Band minimum with Rashba spin–orbit coupling, in a rectangular lattice with plane group p2gg

A spin-½ particle in the infinite plane has H = p² + 0.5 p₁σy − 0.5 p₂σx + V, where p₁ and p₂ are the components of −i∇ along ∇x and across it (on the side of ∇y), and

V = −2.5 C₁ − 1.5 C₂ + C₃
C₁ = cos x cos y
C₂ = cos 2x
C₃ = sin x sin 2y

The coordinates are the phases bᵢ·r of the cell's reciprocal basis, so ∇² = ∂x² + 2∂y², with energies in units of ħ²b₁²/2m. Reciprocal vectors G = (h, j) have integer entries, and |G|² = h² + 2j². Bound its least energy E₁ over all Bloch vectors.

Bounds are rounded outwards (lower ones down, upper ones up), and squared distances are rounded up. Percentages come from the printed numbers.

Term by term V ≥ −(2.5×1 + 1.5×1 + 1×1) = −5, and subdividing the cell proves V ≥ v = −4.01. First bound E₀, the least energy of p² + V, whose eigenfunction is positive and so fully symmetric.

function | t = p² | mean square
f₁ = 1 | 0 | 1
f₂ = cos x cos y | 3 | 1/4
f₃ = cos 2x | 4 | 1/2
f₄ = sin 2x sin y | 6 | 1/4
f₅ = cos 2y | 8 | 1/2
f₆ = sin x sin 2y | 9 | 1/4
f₇ = cos 3x cos y | 11 | 1/4
f₈ = cos 2x cos 2y | 12 | 1/4
f₉ = sin 2x sin 3y | 22 | 1/4

C₁f₁ = f₂
C₂f₁ = f₃
C₃f₁ = f₆
Vf₁ = −2.5 f₂ − 1.5 f₃ + f₆
C₁f₂ = (1/4) f₁ + (1/4) f₃ + (1/4) f₅ + (1/4) f₈
C₂f₂ = (1/2) f₂ + (1/2) f₇
C₃f₂ = (1/4) f₄ + (1/4) f₉
Vf₂ = −0.625 f₁ − 0.75 f₂ − 0.625 f₃ + 0.25 f₄ − 0.625 f₅ − 0.75 f₇ − 0.625 f₈ + 0.25 f₉

Orthogonal to f₁ and f₂, p² + V ≥ t + v ≥ 4 − 4.01 = −0.01. So E = −1.707 is a lower bound if the Schur complement of p² + V − E on f₁ and f₂ is nonnegative. Each other function lowers that by at most the product of its couplings over t + v − E, which leaves [[a, b], [b, c]], with
a = 1.707 − 1.125/1.697 − 0.25/6.697 ≥ 1.0067
c = 0.98925 − 0.1953125/1.697 − 0.015625/3.697 − 0.1953125/5.697 − 0.140625/8.697 − (25/256)/9.697 − 0.015625/19.697 ≥ 0.8086
|b| = |−0.625 − 0.46875/1.697| ≤ 0.9013
As a > 0 and ac ≥ b², E₀ ≥ −1.707. From above, f₁ + u f₂ has energy (−1.25 u + 0.5625 u²)/(1 + 0.25 u²), and u = 0.89 gives E₀ ≤ −0.556. More functions give −0.98672 ≤ E₀ ≤ −0.98671.

Without V the least energy is min [p² − 0.5 |p|] = −0.0625, so E₁ ≥ −4.0725. Multiplying the minimizing spinor plane wave by that eigenfunction gives E₁ ≤ E₀ − 0.0625 ≤ −1.0492. Completing squares, H = (p₁ + 0.25σy)² + (p₂ − 0.25σx)² − 0.125 + V. A gauge field, even a matrix one, can't bring the kinetic energy below that of the spinor's modulus, so this diamagnetic inequality gives E₁ ≥ E₀ − 0.125 ≥ −1.1118. Or give a share s of p² to the spin terms and the rest to V, and add the two parts' least energies. These rows include the best of s = 0.1, 0.2, …, 0.9:

s | spin part ≥ | lattice part ≥ | E₁ ≥
0.2 | −0.3125 | −1.2024 | −1.5149
0.4 | −0.1563 | −1.4951 | −1.6514

V's symmetries, with the spin turned to match, and time reversal leave 1/4 of the zone, a quadrilateral with corners Γ = (0, 0), X = (1/2, 0), Y = (0, 1/2) and S = (1/2, 1/2). Keep 214 spinor waves, and use H ≥ p² − 0.5 |p| − 4.01 on the rest, with |p| ≥ |G| − max |k|, in a Schur complement at energy 0.8, to get a lower matrix. Cut the domain into cells, and let μ be the lower matrix's least eigenvalue at k, which is at most the lowest band there. For any point c, μ − |k − c|² is concave in k, so its least value at the corners bounds the whole cell. With rounded entries, eight triangles give E₁ ≥ −1.1137:

corners | μ there | c | squared distance to c | least difference
Γ, (0, 1/4), (1/4, 1/4) | −1.0571, −1.0798, −1.0695 | (0.1, 0.15) | 0.0550, 0.0300, 0.0425 | −1.1121
Γ, (1/4, 0), (1/4, 1/4) | −1.0571, −1.0844, −1.0695 | (0.18, 0.11) | 0.0566, 0.0291, 0.0441 | −1.1137
(0, 1/4), Y, (1/4, 1/4) | −1.0798, −1.0147, −1.0695 | (0.1, 0.31) | 0.0172, 0.0822, 0.0297 | −1.0992
(1/4, 0), (3/8, 1/8), (1/4, 1/4) | −1.0844, −1.0734, −1.0695 | (0.25, 0.11) | 0.0242, 0.0161, 0.0392 | −1.1087
(1/4, 0), X, (3/8, 1/8) | −1.0844, −1.0604, −1.0734 | (0.33, 0.03) | 0.0082, 0.0307, 0.0201 | −1.0935
(1/4, 1/4), Y, S | −1.0695, −1.0147, −0.9651 | (0.2, 0.36) | 0.0267, 0.0792, 0.1292 | −1.0962
(1/4, 1/4), X, (1/2, 1/4) | −1.0695, −1.0604, −1.0343 | (0.37, 0.13) | 0.0432, 0.0507, 0.0457 | −1.1127
(1/4, 1/4), (1/2, 1/4), S | −1.0695, −1.0343, −0.9651 | (0.31, 0.31) | 0.0108, 0.0433, 0.1083 | −1.0803

Ritz's value at about (0.258, 0), found by the bisection below, gives E₁ ≤ −1.084344. The slack is the distance to the best upper bound, as a share of E₀ − E₁ ≈ 0.0976. Now bisect the worst cell repeatedly, each half keeping its parent's bound if that is better. Here the corner values and distances aren't rounded.

method | E₁ ≥ | slack | time
diamagnetic | −1.1118 | 28% | –
sharing, s = 0.2 | −1.5149 | 441% | –
two triangles | −1.2032 | 122% | 0.1 s
eight triangles | −1.1136 | 30% | 0.6 s
30 triangles | −1.0891 | 4.9% | 2.3 s
120 triangles | −1.084406 | 0.064% | 8.9 s
500 triangles | −1.084346 | 0.0020% | 39 s

So −1.084346 ≤ E₁ ≤ −1.084344. At Γ the band is at least −1.0571, so the minimum isn't there. The spin terms gain between 1.56 and 1.57 times what they do without V. At other couplings:

spin–orbit terms times | E₀ − E₁ | without V | a near-best k
0.5 | [0.0242, 0.0243] | 0.0156 | (0.13, 0)
1 | [0.0976, 0.0977] | 0.0625 | (0.26, 0)
1.5 | [0.2212, 0.2213] | 0.1406 | (0.40, 0)